One electron on the bare nuclei of dimethylformamide

The 12 nuclei of C₃H₇NO are fixed by this idealized Z-matrix, in bohr and degrees:
C1
N2 C1 2.75
C3 N2 2.75 C1 118
C4 N2 2.6 C1 121 C3 170
O5 C4 2.3 N2 126 C1 −175
H6 C1 2.05 N2 109 C3 −60
H7 C1 2.05 N2 109 C3 55
H8 C1 2.05 N2 111 C3 180
H9 C3 2.05 N2 109 C1 65
H10 C3 2.05 N2 109 C1 −55
H11 C3 2.05 N2 112 C1 −175
H12 C4 2.1 N2 113 C1 5
One nonrelativistic electron in ℝ³ has H = −½Δ − Σ Zᵢ/rᵢ in atomic units. We enclose the deepest levels of this ion, C₃H₇NO³⁹⁺.

Bounds are rounded outwards (lower ones down, upper ones up). Percentages come from the printed numbers.

Near a nucleus Z, the other 11 attract by Φ + U₁ + U₂ + …, where the multipole Uₗ has the angular mean square (Mₗrˡ)²/(2l+1), so M₁ is the field. Its 1s level should be near e = −Z²/2 − Φ. Distances are shown rounded, but all sums use them unrounded.
C1: Φ = 7/2.75 + 6/4.71 + 6/4.66 + 8/6.82 + 3×1/2.05 + 1/5.28 + 1/5.14 + 1/6.47 + 1/4.86 ≈ 8.487, so e ≈ −26.487. The fields, 0.93 from N2, 0.28 from C4, 0.27 from C3, 0.24 from H6 and 7 more, combine to M₁ = 1.42; M₂ = 0.325 and M₃ = 0.230.
N2: Φ = 2×6/2.75 + 6/2.6 + 8/4.37 + 5×1/3.93 + 1/3.98 + 1/3.999 ≈ 10.277, so e ≈ −34.777. The fields, 0.89 from C4, 0.79 from C1, 0.79 from C3, 0.42 from O5 and 7 more, combine to M₁ = 0.401; M₂ = 0.554 and M₃ = 0.282.
C3: Φ = 6/4.71 + 7/2.75 + 6/4.64 + 8/5.36 + 1/5.21 + 1/5.14 + 2×1/6.45 + 3×1/2.05 ≈ 8.763, so e ≈ −26.763. The fields, 0.93 from N2, 0.28 from C4, 0.28 from O5, 0.27 from C1 and 7 more, combine to M₁ = 1.42; M₂ = 0.313 and M₃ = 0.228.
C4: Φ = 6/4.66 + 7/2.6 + 6/4.64 + 8/2.3 + 1/5.86 + 1/6.12 + 1/4.85 + 1/5.78 + 1/6.11 + 1/4.87 + 1/2.1 ≈ 10.311, so e ≈ −28.311. The fields, 1.5 from O5, 1.0 from N2, 0.28 from C3, 0.28 from C1 and 7 more, combine to M₁ = 1.23; M₂ = 0.825 and M₃ = 0.397.
O5: Φ = 6/6.82 + 7/4.37 + 6/5.36 + 6/2.3 + 1/7.87 + 1/8.15 + 1/7.15 + 1/6.50 + 1/6.97 + 1/4.66 + 1/3.83 ≈ 7.372, so e ≈ −39.372. The fields, 1.1 from C4, 0.37 from N2, 0.21 from C3, 0.13 from C1 and 7 more, combine to M₁ = 1.88; M₂ = 0.583 and M₃ = 0.223.

Cutting space into disjoint balls and their exterior, with Neumann conditions, lowers every level. For a nucleus alone in a ball of radius d, the slopes of hydrogen's regular s and p solutions at Zd give floors, in units of Z²: O (d = 1) has its first two levels above −0.501×64 and −0.159×64; N (d = 0.8) has its first two levels above −0.503×49 and −0.181×49; C (d = 0.9) has its first two levels above −0.504×36 and −0.183×36; H (d = 0.6) has no level under −2.557. In N2's ball the others attract by at most Σ Z/(distance − 0.8) ≈ 2×6/1.95 + 6/1.8 + 8/3.57 + 5×1/3.13 + 1/3.18 + 1/3.20, which rounds up to 14.0. The exterior's potential is harmonic, so it is lowest on some ball's surface. For each ball, here are that attraction, the floors under its first two levels, and the floor under the potential on its surface.
ball | others | first | second | surface
C1 | 11.9 | −30.1 | −18.5 | −18.6
N2 | 14.0 | −38.7 | −22.9 | −22.8
C3 | 12.2 | −30.4 | −18.8 | −18.9
C4 | 15.2 | −33.4 | −21.8 | −21.9
O5 | 10.6 | −42.7 | −20.8 | −18.6
H12 (the worst H) | 12.1 | −14.7 | – | −13.8
So at most 5 levels lie under ρ = −22.9, set by N2's second level, and the ground energy is at least −42.7, against −800 for the united atom.

With that count, Temple's lower bound lies about σ²/(−22.9 − e) under the energy of a trial function with variance σ². A plain 1s has σ² ≈ M₁²/Z² + 9M₂²/2Z⁴ + 45M₃²/Z⁶. The factor 1 + Σ Uₗ(1/(lZ²) + r/((l+1)Z)), over l ≤ L, cancels those multipoles and gains about 9M₁²/4Z⁴ + 15M₂²/2Z⁶ + 525M₃²/8Z⁸.
C1: σ² ≈ 1.42²/36 + 0.325²/288 + 0.230²/1037 ≈ 0.056, and with every remainder bounded it is at most 0.057, costing 0.057/3.59 = 0.016. Polarizing gains 0.0035 + 1.7×10⁻⁵ + 2.1×10⁻⁶, and leaves σ² ≤ 0.00084, 0.00021, 0.00014 for L = 1, 2, 3.
N2: σ² ≈ 0.401²/49 + 0.554²/534 + 0.282²/2614 ≈ 0.0039, and with every remainder bounded it is at most 0.0040, costing 0.0040/11.9 = 0.00034. Polarizing gains 0.00015 + 2.0×10⁻⁵ + 9.1×10⁻⁷, and leaves σ² ≤ 0.00063, 3.5×10⁻⁵, 1.4×10⁻⁶ for L = 1, 2, 3.
C3: σ² ≈ 1.42²/36 + 0.313²/288 + 0.228²/1037 ≈ 0.056, and with every remainder bounded it is at most 0.058, costing 0.058/3.86 = 0.015. Polarizing gains 0.0035 + 1.6×10⁻⁵ + 2.0×10⁻⁶, and leaves σ² ≤ 0.00080, 0.00021, 0.00014 for L = 1, 2, 3.
C4: σ² ≈ 1.23²/36 + 0.825²/288 + 0.397²/1037 ≈ 0.045, and with every remainder bounded it is at most 0.045, costing 0.045/5.41 = 0.0083. Polarizing gains 0.0026 + 0.00011 + 6.2×10⁻⁶, and leaves σ² ≤ 0.0028, 0.00033, 0.00011 for L = 1, 2, 3.
O5: σ² ≈ 1.88²/64 + 0.583²/910 + 0.223²/5825 ≈ 0.056, and with every remainder bounded it is at most 0.056, costing 0.056/16.5 = 0.0034. Polarizing gains 0.0019 + 9.7×10⁻⁶ + 1.9×10⁻⁷, and leaves σ² ≤ 0.00055, 4.4×10⁻⁵, 3.1×10⁻⁵ for L = 1, 2, 3.

Lehmann's method treats the 5 functions together: if (H−λ)(H−ρ) is negative on the span of m of them, m levels lie between λ and ρ. Terms between sites are bounded by Cauchy–Schwarz. This and Ritz's upper bounds take 0.7 s of interval arithmetic. The table has each level's enclosure without polarization, its widths before rounding as L grows, and the best enclosure.
level | near | L=0 | widths at L=1, 2, 3 | best | width/Φ
1 | O5 | [−39.3752, −39.3717] | 3×10⁻⁵, 2×10⁻⁶, 2×10⁻⁶ | [−39.373698, −39.373695] | 4×10⁻⁵%
2 | N2 | [−34.77740, −34.77706] | 5×10⁻⁵, 3×10⁻⁶, 1×10⁻⁷ | [−34.7772323, −34.7772321] | 2×10⁻⁶%
3 | C4 | [−28.3194, −28.3110] | 0.0005, 6×10⁻⁵, 2×10⁻⁵ | [−28.31375, −28.31372] | 0.0003%
4 | C3 | [−26.778, −26.762] | 0.0002, 5×10⁻⁵, 3×10⁻⁵ | [−26.76615, −26.76611] | 0.0005%
5 | C1 | [−26.503, −26.486] | 0.0002, 5×10⁻⁵, 3×10⁻⁵ | [−26.49020, −26.49016] | 0.0005%

The C levels spread over at least 1.82, from C4 up to C1. To more digits C3's e is in [−26.7625555, −26.7625554], so level 4 lies between 0.00355 and 0.00360 below it. The balls' −42.7 was 8.4% too low.